Local energies of the spin-1 Ising two-leg ladder with a field along x

Each cell n ∈ ℤ has spins aₙ and bₙ of length 1 (ħ = 1), and

H = Σₙ [aᶻₙaᶻₙ₊₁ + bᶻₙbᶻₙ₊₁ + 2 aᶻₙbᶻₙ − 1.5 (aˣₙ + bˣₙ)].

Bound the ground-state energy per cell, e, by Barta's inequality with Jastrow functions.

Bounds are rounded outwards (lower ones down, upper ones and ⟨H⟩ up), but a fraction's decimal after ≈ is rounded to the nearest. Gaps come from the printed bounds.

No off-diagonal element in the z basis is positive. The ground state is then nonnegative, so for any ψ > 0, e is an average of the local energy Hψ/ψ per cell over configurations, and at least its minimum. For spins of length s and z component m, put ψ = φ Π √binomial(2s, s + m). A step from m to m ± 1 then contributes s ∓ m in place of a square root. A pattern lists the sites in the order a₁, b₁, a₂, … and repeats. In patterns, +, 0 and − are m = 1, 0 and −1.

For φ = 1 the local energy is 1 on ++, −2 on +0, −3 on +−, −1 on +++0, −5 on +0−+, −4 on +0−0 and −7 on +−−+, and a search of all patterns finds nothing lower than −7.

For φ = Πₙ u^((aᶻₙ)² + (bᶻₙ)²), lowering aᶻₙ multiplies φ by u^(−2aᶻₙ + 1); lowering bᶻₙ, by u^(−2bᶻₙ + 1) (with the values before the move).

pattern | local energy | at u = 9/5
++ | 4 − 3u⁻¹ | 2.3333
+0 | 1 − 1.5(u⁻¹ + u) | −2.5333
+− | −3u⁻¹ | −1.6667
00 | −3u | −5.4000
+0−+ | −2 − 2.25u⁻¹ − 0.75u | −4.6000
+−−+ | −4 − 3u⁻¹ | −5.6667

Each piece of the local energy depends on at most three consecutive spins, so a configuration is a path through overlapping words, and the lowest is a cycle. The table shows a few, including the lowest from a search of them all, the pattern +−−+, so e ≥ −17/3 ≈ −5.6667.

For φ = Πₙ u^((aᶻₙ)² + (bᶻₙ)²) v^(aᶻₙbᶻₙ) w^(bᶻₙaᶻₙ₊₁), lowering aᶻₙ multiplies φ by u^(−2aᶻₙ + 1) v^(−bᶻₙ) w^(−bᶻₙ₋₁); lowering bᶻₙ, by u^(−2bᶻₙ + 1) v^(−aᶻₙ) w^(−aᶻₙ₊₁).

pattern | local energy | at u = 3/2, v = 2/3, w = 7/5
++ | 4 − 3u⁻¹v⁻¹w⁻¹ | 1.8571
+0 | 1 − 1.5u⁻¹ − 0.75(uv⁻¹w⁻¹ + uvw) | −2.2554
+− | −3u⁻¹vw | −1.8667
00 | −3u | −4.5000
+0−0 | −1 − 1.5u⁻¹ − 0.75(uv⁻¹w + uvw⁻¹) | −4.8982
+−−+ | −4 − 3u⁻¹vw⁻¹ | −4.9524

With words of three spins, the search finds no cycle below the pattern +−−+, so e ≥ −104/21 ≈ −4.9524.

For φ = Πₙ u^((aᶻₙ)² + (bᶻₙ)²) v^(aᶻₙbᶻₙ) w^(aᶻₙaᶻₙ₊₁ + bᶻₙbᶻₙ₊₁) t^(bᶻₙaᶻₙ₊₁), lowering aᶻₙ multiplies φ by u^(−2aᶻₙ + 1) v^(−bᶻₙ) w^(−aᶻₙ₋₁ − aᶻₙ₊₁) t^(−bᶻₙ₋₁); lowering bᶻₙ, by u^(−2bᶻₙ + 1) v^(−aᶻₙ) w^(−bᶻₙ₋₁ − bᶻₙ₊₁) t^(−aᶻₙ₊₁).

pattern | local energy | at u = 4/3, v = 2/3, w = 4/5, t = 3/2
++ | 4 − 3u⁻¹v⁻¹w⁻²t⁻¹ | 0.4844
+0 | 1 − 1.5u⁻¹w⁻² − 0.75(uv⁻¹t⁻¹ + uvt) | −2.7578
+− | −3u⁻¹vw⁻²t | −3.5156
00 | −3u | −4.0000
+0−+ | −2 − 0.75(u⁻¹w²t⁻¹ + u⁻¹vt⁻¹ + u⁻¹vw²) − 0.375(uv⁻¹w⁻²t + uvw²t⁻¹) | −4.6300
+−00 | −1 − 1.5u⁻¹v − 0.75(uw⁻²t + uw²t⁻¹) | −4.5204
+−−+ | −4 − 3u⁻¹vw²t⁻¹ | −4.6400
+0−+0−−0+−0+ | −4/3 − u⁻¹wt⁻¹ − u⁻¹vw − 0.5(uv⁻¹w⁻²t + uvw²t⁻¹) | −4.66671

With words of five spins, the search finds no cycle below the pattern +0−+0−−0+−0+, so e ≥ −4.6668.

A matrix-product state of bond dimension 16 gives e ≤ −4.5673. Each row below optimizes one factor for every product of z components of its type and of even degree. Distances count places in the order above. The factors printed above were simplified, so a row of the same type can do better. A gap is the distance to −4.5673 as a fraction of |e| ≈ 4.5673.

products | factors | e ≥ | gap | some lowest patterns | ⟨H⟩ in ψ | time
one site | 2 | −5.606 | 23% | 00, +−−+ | −2.496 | 0.01 s
pairs, distance ≤ 1 | 4 | −4.934 | 8.0% | +0−0, +−−+, 0+0− | −3.468 | 0.03 s
pairs, distance ≤ 2 | 6 | −4.648 | 1.8% | +−00, +−−+, +0−+0−−0+−0+ | −4.137 | 0.04 s
pairs, distance ≤ 3 | 8 | −4.636 | 1.5% | +0−+, +−0+, +−−+ | −4.304 | 0.07 s
pairs, distance ≤ 4 | 10 | −4.631 | 1.4% | +−−+, +−00+−−+00−+ | not computed | 0.5 s
degree ≤ 4, distance ≤ 1 | 6 | −4.895 | 7.2% | 00, ++−−, +0−0 | −3.524 | 0.02 s
degree ≤ 4, distance ≤ 2 | 16 | −4.589 | 0.48% | 00, +−−+, 00−+ | −4.352 | 0.08 s

So local energies and that state give −4.589 ≤ e ≤ −4.5673. The lower bound comes from the optimized factors of the row “degree ≤ 4, distance ≤ 2”, by a separate certificate that is not printed. For comparison, locally translation-invariant density matrices on four spins give e ≥ −4.5728 (0.06 s), a gap of 0.0055, which is 3.9 times narrower than the 0.0217 of local energies. Altogether, with those density matrices, −4.5728 ≤ e ≤ −4.5673.